Is there a complete gap above band 1 of a rhombohedral lattice with space group R3m?

An atom in the infinite continuum has H = −∇² + V with

V = −0.4 [cos(x + z) + cos(y − z) + cos(x − y − z)] + 0.4 [sin(x − 2z) − sin(y + 2z) − sin(x − y + 2z)].

The coordinates are the phases bᵢ·r of the conventional cell's reciprocal basis, so ∇² = ∂x² + ∂x∂y + ∂y² + 0.25∂z², with energies in units of ħ²b₁²/2m. Reciprocal vectors G = (h, j, l) have integer entries with j + l − h divisible by 3, and |G|² = h² + hj + j² + 0.25l². Bound Δ = min E₂(k) − max E₁(k), over the whole Brillouin zone of the primitive cell. Γ is the point k = 0.

Bounds are rounded outwards (lower ones down, upper ones up), and squared distances are rounded up. Percentages and bounds on Δ come from the printed numbers, unless marked “before rounding” or “by slope”.

Term by term V ≥ −(0.4×3 + 0.4×3) = −2.4, and subdividing the cell proves V ≥ v = −2.12.

Symmetry and time reversal leave 1/12 of the zone, a polyhedron with corners (5/12, 5/12, 0), (0, 0, 3/2), (0, 0, −3/2), (3/4, 0, −1/2), (1/4, 0, 3/2), (1/4, 0, −3/2), (2/3, 1/6, −1/2), (1/6, 1/6, 3/2) and (1/6, 1/6, −3/2), where |k|² ≤ 31/48. Plane waves up to a cutoff give upper bounds. On the rest H(k) ≥ d(G) = (|G| − |k|max)² − 2.12. If every d exceeds 0.8, subtracting Σ V|G⟩⟨G|V/(d − 0.8) over them (Schur) gives a lower matrix, whose levels below 0.8 are lower bounds at every k. Where a coarse search puts the edges, the two matrices give:

G² up to | waves | least d | E₁ at (0, 0, 3/2) | E₂ at (1/2, 0, 1/2)
4.25 | 27 | (√5 − 0.804)² − 2.12 ≈ −0.1 | ≤ −0.059, no lower bound | ≤ 0.329, no lower bound
7.25 | 69 | (√8 − 0.804)² − 2.12 ≈ 2.0 | [−0.150, −0.131] | [0.2980, 0.3031]
12 | 143 | (√13.25 − 0.804)² − 2.12 ≈ 5.9 | [−0.13598, −0.13567] | [0.301877, 0.301937]

With 143 waves, the symmetry points and corners show that Δ ≤ 0.302 + 0.136 = 0.438:

k | levels for V = 0 | E₁ | E₂
Γ | 0, 5/4 (×6) | [−0.349, −0.348] | [0.741, 0.742]
(1/2, 0, 1/2) | 5/16 (×2) | [−0.245, −0.244] | [0.301, 0.302]
(0, 1/2, 1) | 1/2 (×2) | [−0.178, −0.177] | [0.442, 0.444]
(0, 0, 3/2) | 9/16 (×2) | [−0.136, −0.135] | [0.463, 0.465]
(5/12, 5/12, 0) | 25/48 (×3) | [−0.185, −0.184] | [0.424, 0.425]
(3/4, 0, −1/2) | 5/8 (×3) | [−0.148, −0.147] | [0.522, 0.524]
(2/3, 1/6, −1/2) | 31/48 (×4) | [−0.153, −0.151] | [0.533, 0.534]

In between, use that H(k) − |k|² is affine in k. Cut the domain into seven cells and freeze the lowest state of each centre. Its energy is at least E₁ and convex in k, so the corners prove E₁ ≤ 0.381:

corners (worst 6 cells) | top Ritz value there
(5/12, 5/12, 0), (0, 0, 3/2), (0, 0, −3/2), (1/4, 0, −3/2) | 0.053, 0.381, 0.141, 0.152
(5/12, 5/12, 0), (0, 0, 3/2), (3/4, 0, −1/2), (1/4, 0, −3/2) | −0.043, 0.366, 0.033, 0.247
(5/12, 5/12, 0), (0, 0, −3/2), (1/4, 0, −3/2), (1/6, 1/6, −3/2) | 0.174, 0.004, −0.074, −0.098
(5/12, 5/12, 0), (0, 0, 3/2), (3/4, 0, −1/2), (1/4, 0, 3/2) | −0.031, 0.160, 0.135, 0.032
(5/12, 5/12, 0), (0, 0, 3/2), (1/4, 0, 3/2), (1/6, 1/6, 3/2) | 0.158, 0.013, −0.085, −0.096
(5/12, 5/12, 0), (3/4, 0, −1/2), (2/3, 1/6, −1/2), (1/6, 1/6, −3/2) | −0.054, −0.081, −0.120, 0.078

For E₂, cut the domain afresh, and in each cell add to the lower matrix a large multiple of the projector on the centre's lowest state. That has rank one, so the least eigenvalue μ is still at most E₂. For any point c, μ − |k − c|² is concave in k, so its least value at the corners bounds the whole cell. With rounded entries this gives E₂ ≥ −0.346:

corners (worst 6 cells) | μ there | c | squared distance to c | least difference
(5/12, 5/12, 0), (0, 0, 3/2), (0, 0, −3/2), (1/4, 0, −3/2) | 0.271, 0.197, 0.264, 0.278 | (0.1, 0, 0.04) | 0.407, 0.543, 0.603, 0.616 | −0.346
(5/12, 5/12, 0), (0, 0, 3/2), (3/4, 0, −1/2), (1/4, 0, −3/2) | 0.340, 0.227, 0.403, 0.280 | (0.12, 0, 0.03) | 0.386, 0.555, 0.468, 0.603 | −0.328
(5/12, 5/12, 0), (0, 0, 3/2), (3/4, 0, −1/2), (1/4, 0, 3/2) | 0.347, 0.318, 0.361, 0.390 | (0.36, 0, 0.53) | 0.271, 0.365, 0.418, 0.248 | −0.057
(5/12, 5/12, 0), (0, 0, 3/2), (1/4, 0, 3/2), (1/6, 1/6, 3/2) | 0.330, 0.410, 0.476, 0.488 | (0.22, 0.22, 0.69) | 0.236, 0.310, 0.207, 0.173 | 0.094
(5/12, 5/12, 0), (0, 0, −3/2), (1/4, 0, −3/2), (1/6, 1/6, −3/2) | 0.333, 0.411, 0.471, 0.493 | (0.22, 0.22, −0.7) | 0.239, 0.306, 0.203, 0.169 | 0.094
(5/12, 5/12, 0), (3/4, 0, −1/2), (1/4, 0, −3/2), (1/6, 1/6, −3/2) | 0.379, 0.480, 0.446, 0.468 | (0.34, 0.23, −0.69) | 0.175, 0.136, 0.246, 0.210 | 0.200

Conversely, E₁ ≥ −0.13598 at (0, 0, −3/2) and E₂ ≤ 0.301937 at (1/2, 0, 1/2), so Δ ≤ 0.437917. The slack is the distance to that, as a share of its size. Now bisect the worst cell repeatedly, each half keeping its parent's bound if that is better. Here the corner values and distances aren't rounded. For comparison, the last column uses only that √(E + 2.12) has slope at most 1 in k, with at least as many cells.

cells | max E₁ ≤ | min E₂ ≥ | Δ ≥ | slack | time | Δ ≥, by slope
7 + 7 | 0.381 | −0.342 | −0.723 | 265% | 0.4 s | −4.939
40 + 40 | 0.005 | 0.269 | 0.264 | 40% | 3.0 s | −1.796
200 + 200 | −0.113 | 0.301 | 0.414 | 5.5% | 14 s | −0.639
800 + 200 | −0.13551 | 0.30161 | 0.43712 | 0.18% | 23 s | −0.130

So 0.43712 ≤ Δ ≤ 0.437917, and the gap is complete. Before rounding, the cutoff's uncertainty in the two levels behind the upper bound makes up 46% of this interval. Discarding the cells whose bounds rule them out puts the minimum within 0.14 of (1/2, 0, 1/2), up to symmetry.

The same proof at other depths gives:

V scaled by | max E₁ | min E₂ | Δ
0.25 | [0.517, 0.548] | [0.344, 0.346] | [−0.204, −0.171]
0.5 | [0.336, 0.370] | [0.350, 0.352] | [−0.020, 0.016]
0.75 | [0.117, 0.141] | [0.335, 0.336] | [0.194, 0.219]
1 | [−0.13598, −0.13551] | [0.30161, 0.301937] | [0.43712, 0.437917]

The gap opens between 0.25 and 0.75 times this depth.